A parabolic quantum dot with Rashba coupling and an exchange field

An electron in the continuum plane has H = ½π² + ½r² + 0.25(σ_xπ_y − σ_yπ_x) − 0.1σ_z, with π = p, Pauli matrices σ and ħ = m = e = 1. Enclose E, the lowest level with J = L_z + σ_z/2 = −3/2.

Bounds, including intermediate ones, are rounded outwards (lower ones down, upper ones up). Relative gaps and percentages come from the printed numbers.

With n₊ and n₋ circular quanta, L_z = n₊ − n₋ and the energy is 1 + n₊ + n₋ − 0.1σ_z. The coupling raises n₊ while turning ↑ to ↓, with the squared element 0.0625(n₊ + 1), and raises n₋ while turning ↓ to ↑, with 0.0625(n₋ + 1). The sector is a chain with energies aᵢ and bonds bᵢ from i to i + 1:
i | n₊, n₋, spin | aᵢ | bᵢ²
0 | 0, 1, ↓ | 2.1 | 0.125
1 | 0, 2, ↑ | 2.9 | 0.0625
2 | 1, 2, ↓ | 4.1 | 0.1875
3 | 1, 3, ↑ | 4.9 | 0.125
4 | 2, 3, ↓ | 6.1 | 0.25
5 | 2, 4, ↑ | 6.9 | 0.1875
6 | 3, 4, ↓ | 8.1 | 0.3125

Read as a gauge field, the coupling costs 0.0625, and the diamagnetic inequality gives H ≥ 1 − 0.0625 − 0.1 = 0.8375.

Cutting the chain gives upper bounds. For lower bounds, Cauchy–Schwarz trades each bond b of the tail for shifts −w and −b²/w of its two sites. If the tail then stays above ε, there are at most as many levels below ε as negative pivots dᵢ = aᵢ − ε − bᵢ²/dᵢ₊₁.

Keep 3 sites, with w alternating between 0.065 and 0.032 from b₂ on. Site 3 becomes 4.9 − 0.032 − 0.1875/0.065 ≥ 1.98338, and site 4 becomes 6.1 − 0.065 − 0.125/0.032 ≥ 2.12875. Every two sites these rise by 1.0 and 0.047. At ε = 1.96227:
  d₂ = 2.13773 − 0.065 ≈ 2.07273
  d₁ = 0.93773 − 0.0625/2.07273 ≈ 0.90757653
  d₀ = 0.13773 − 0.125/0.90757653 ≈ 0.00000057
With no negative pivots, E ≥ 1.96227. The plain cut at ε = 1.96240 has
  d₂ = 2.1376
  d₁ = 0.9376 − 0.0625/2.1376 ≈ 0.908362
  d₀ = 0.1376 − 0.125/0.908362 ≈ −0.000010
With one negative pivot, E ≤ 1.96240.

Keep 5 sites, with w alternating between 0.051 and 0.032 from b₄ on. Site 5 becomes 6.9 − 0.032 − 0.25/0.051 ≥ 1.966039215, and site 6 becomes 8.1 − 0.051 − 0.1875/0.032 ≥ 2.189625000. Every two sites these rise by 0.77 and 0.047. At ε = 1.962271455:
  d₄ = 4.137728545 − 0.051 ≈ 4.086728545
  d₃ = 2.937728545 − 0.125/4.086728545 ≈ 2.9071417324
  d₂ = 2.137728545 − 0.1875/2.9071417324 ≈ 2.0732322056
  d₁ = 0.937728545 − 0.0625/2.0732322056 ≈ 0.90758238007
  d₀ = 0.137728545 − 0.125/0.90758238007 ≈ 0.00000000074
With no negative pivots, E ≥ 1.962271455. The plain cut at ε = 1.962271472 has
  d₄ = 4.137728528
  d₃ = 2.937728528 − 0.125/4.13773 ≈ 2.9075187
  d₂ = 2.137728528 − 0.1875/2.9075187 ≈ 2.07324055
  d₁ = 0.937728528 − 0.0625/2.07324055 ≈ 0.9075824844
  d₀ = 0.137728528 − 0.125/0.9075824844 ≈ −0.00000000042
With one negative pivot, E ≤ 1.962271472.

In exact arithmetic, with gaps relative to the oscillator energy 1:
sites | first w | lower | upper | relative gap | seconds
1 | 0.14 | 1.95 | 2.11 | 0.16 | 0.03
2 | 0.032 | 1.9620 | 1.9662 | 0.0042 | 0.05
3 | 0.065 | 1.96227 | 1.96240 | 1.3e-4 | 0.05
4 | 0.032 | 1.9622713 | 1.9622728 | 1.5e-6 | 0.05
5 | 0.051 | 1.962271455 | 1.962271472 | 1.7e-8 | 0.04

The eigenstate's weights on sites 0 to 4 are about 0.8665, 0.1315, 0.0019, 4.2e-5 and 3.2e-7 (uncertified). They give ⟨σ_z⟩ ≈ −0.737. Second-order perturbation theory from site 0 gives 2.1 − 0.125/0.8 ≈ 1.9438, which is below the best lower bound by 1.8% of 1.

The lowest level at six values of J:
J | without the coupling | lower | upper
3/2 | 1.9 | 1.80141 | 1.80142
1/2 | 0.9 | 0.84877 | 0.84878
−1/2 | 1.1 | 1.02588 | 1.02589
−3/2 | 2.1 | 1.96227 | 1.96228
−5/2 | 3.1 | 2.90564 | 2.90565
−7/2 | 4.1 | 3.85411 | 3.85412
Of these, J = 1/2 is the lowest. Any other J has n₊ ≥ 2 or n₋ ≥ 4, so its quanta carry at least 2. Completing squares with a share 0.2 of that energy absorbs the coupling, and leaves at least 1 + 0.8·2 + min(−0.1 − 0.0625/0.2, 0.1 − 0.0625/0.2) ≥ 2.187, so J = 1/2 is the ground state.